Is Seidl's plan optimal for three particles with a Gaussian repulsion?

On a continuous line, the unit cells from x = 0 to 13 have constant densities ρ = A 0.35, B 0.35, C 0.25, D 0.15, E 0.1, F 0.15, G 0.25, H 0.35, J 0.35, K 0.3, L 0.2, M 0.1, P 0.1. Pairs at distance d repel with w = exp(−d²/90.25). V is the least mean repulsion of any plan, a joint distribution of the 3 positions with density ρ.

Bounds on V are rounded outwards (lower ones down, upper ones up), and percentages come from the printed numbers. Numbers after “at least” are rounded down, and those after “within” up, as is the constant κ.

With ∫xρ = 17.7 and ∫x²ρ = 144.600, the mean d² of a pair is at most (144.600 − 313.29/3) = 40.17, which would need a fixed centre of mass. As w is falling and convex in d², V ≥ 1.922.

The running totals of ρ are 0.35, 0.7, 0.95, 1.1, 1.2, 1.35, 1.6, 1.95, 2.3, 2.6, 2.8, 2.9, 3. Seidl's plan puts particles where they reach t, t + 1 and t + 2, for t uniform in (0, 1), moving linearly through
t | positions | repulsion, at the unrounded positions
0 | 0, 3.33, 8.14 | 2.138
0.1 | 0.29, 4, 8.43 | 2.143
0.2 | 0.57, 5, 8.71 | 2.143
0.3 | 0.86, 5.67, 9 | 2.138
0.35 | 1, 6, 9.17 | 2.130
0.6 | 1.71, 7, 10 | 2.106
0.7 | 2, 7.29, 10.5 | 2.075
0.8 | 2.4, 7.57, 11 | 2.062
0.9 | 2.8, 7.86, 12 | 1.972
0.95 | 3, 8, 12.5 | 1.925
1 | 3.33, 8.14, 13 | 1.899
Integrating over t gives V ≤ 2.0893756. The plan would be optimal if w were convex in d, but w is concave below d ≈ 6.72. The tangent at d = 10.65 stays under w down to 0, and using it on that stretch makes w convex and gives V ≥ 1.8661240. The two differ because neighbours come within 3.00.

A plan on cell centres becomes a continuous one, with the same distances, when all particles slide together across their cells. This one gives V ≤ 2.0363:
probability | cells | d | repulsion, rounded
0.25 | AHJ | 7, 8, 1 | 0.5810 + 0.4921 + 0.9890 = 2.0621
0.05 | AHK | 7, 9, 2 | 0.5810 + 0.4076 + 0.9566 = 1.9452
0.05 | AJJ | 8, 8, 0 | 0.4921 + 0.4921 + 1.0000 = 1.9842
0.05 | BFL | 4, 9, 5 | 0.8375 + 0.4076 + 0.7580 = 2.0031
0.2 | BGK | 5, 8, 3 | 0.7580 + 0.4921 + 0.9051 = 2.1552
0.05 | BGL | 5, 9, 4 | 0.7580 + 0.4076 + 0.8375 = 2.0031
0.05 | BHK | 6, 8, 2 | 0.6711 + 0.4921 + 0.9566 = 2.1198
0.05 | CDM | 1, 9, 8 | 0.9890 + 0.4076 + 0.4921 = 1.8887
0.05 | CEM | 2, 9, 7 | 0.9566 + 0.4076 + 0.5810 = 1.9452
0.05 | CEP | 2, 10, 8 | 0.9566 + 0.3302 + 0.4921 = 1.7789
0.1 | CFL | 3, 8, 5 | 0.9051 + 0.4921 + 0.7580 = 2.1552
0.05 | DDP | 0, 9, 9 | 1.0000 + 0.4076 + 0.4076 = 1.8152

For a lower bound, take any plan and round each coordinate up or down at random, independently and without bias, to a mesh of spacing h. That adds a variance of h²/6 on average, so if w″ ≤ κ the repulsion rises by at most κh²/6 for each pair, or κh²/2 in all. Here w″ peaks at d² = 135.375, and κ = 0.00989 suffices. Whatever the plan, each cell's weight goes equally to its ends, giving node occupations m. So for any potential u on the nodes, the rounded plan costs at least the mesh bound, Σmu + min(repulsion − Σu), minimized over all their configurations. For h = 1, with an optimal u rounded:
x = 0, 1, 2, 3, 4, 5, 6, 7, 8, 9, 10, 11, 12, 13: m = 0.175, 0.35, 0.3, 0.2, 0.125, 0.125, 0.2, 0.3, 0.35, 0.325, 0.25, 0.15, 0.1, 0.05; u = 0.18, 0.3545, 0.526, 0.652, 0.7254, 0.7776, 0.797, 0.7851, 0.7274, 0.6308, 0.4948, 0.3308, 0.1619, 0
Rounded down, Σmu is 1.67569 and the minimum is 0.34926, with particles at 3, 3 and 12.

Finer meshes, with upper bounds from sliding plans across cells of side h (the best of which stands for V in gap/V), give
h | nodes | mesh bound | κh²/2, rounded up | V ≥ | V ≤ | gap/V | time
1 | 14 | 2.0249 | 0.0050 | 2.0199 | 2.0363 | 0.81% | 0.01 s
1/2 | 27 | 2.0289 | 0.0013 | 2.0276 | 2.0316 | 0.20% | 0.01 s
1/4 | 53 | 2.02979 | 0.00031 | 2.02948 | 2.03045 | 0.048% | 0.03 s
1/8 | 105 | 2.030038 | 0.000078 | 2.029960 | 2.030210 | 0.012% | 0.1 s
1/16 | 209 | 2.030102 | 0.000020 | 2.030082 | 2.030144 | 0.0031% | 0.9 s
1/32 | 417 | 2.0301167 | 0.0000049 | 2.0301118 | 2.0301273 | 0.00076% | 6 s

In the finest mesh plan, particles can coincide, and the centre of mass has variance 0.086, against 1.4 in Seidl's. A particle's mean distance to its nearest neighbour, by its cell, is (uncertified)
cell | A | B | C | D | E | F | G | H | J | K | L | M | P
Seidl's plan | 4.19 | 5.18 | 5.14 | 3.98 | 3.89 | 3.43 | 3.08 | 3.54 | 4.16 | 3.11 | 3.21 | 3.79 | 4.50
mesh plan | 7.14 | 4.99 | 2.20 | 0.55 | 1.88 | 3.39 | 3.26 | 1.29 | 0.76 | 2.72 | 4.85 | 7.46 | 8.38

The best of these bounds are 2.0301118 ≤ V ≤ 2.0301273, so Seidl's plan is too high by at least 2.9%. Changing the range in w = exp(−d²/s), and taking the better of the mesh h = 1/16 and the bounds from Seidl's plan:
s | V ≥ | V ≤ | Seidl's plan | which is
9 | 0.33686 | 0.33704 | 0.33704 | within 0.054%, but not proved optimal
30.25 | 1.1923 | 1.1924 | 1.2110 | too high by at least 1.5%
225 | 2.5334 | 2.5335 | 2.5718 | too high by at least 1.5%
812.25 | 2.8576 | 2.8577 | 2.8711 | too high by at least 0.46%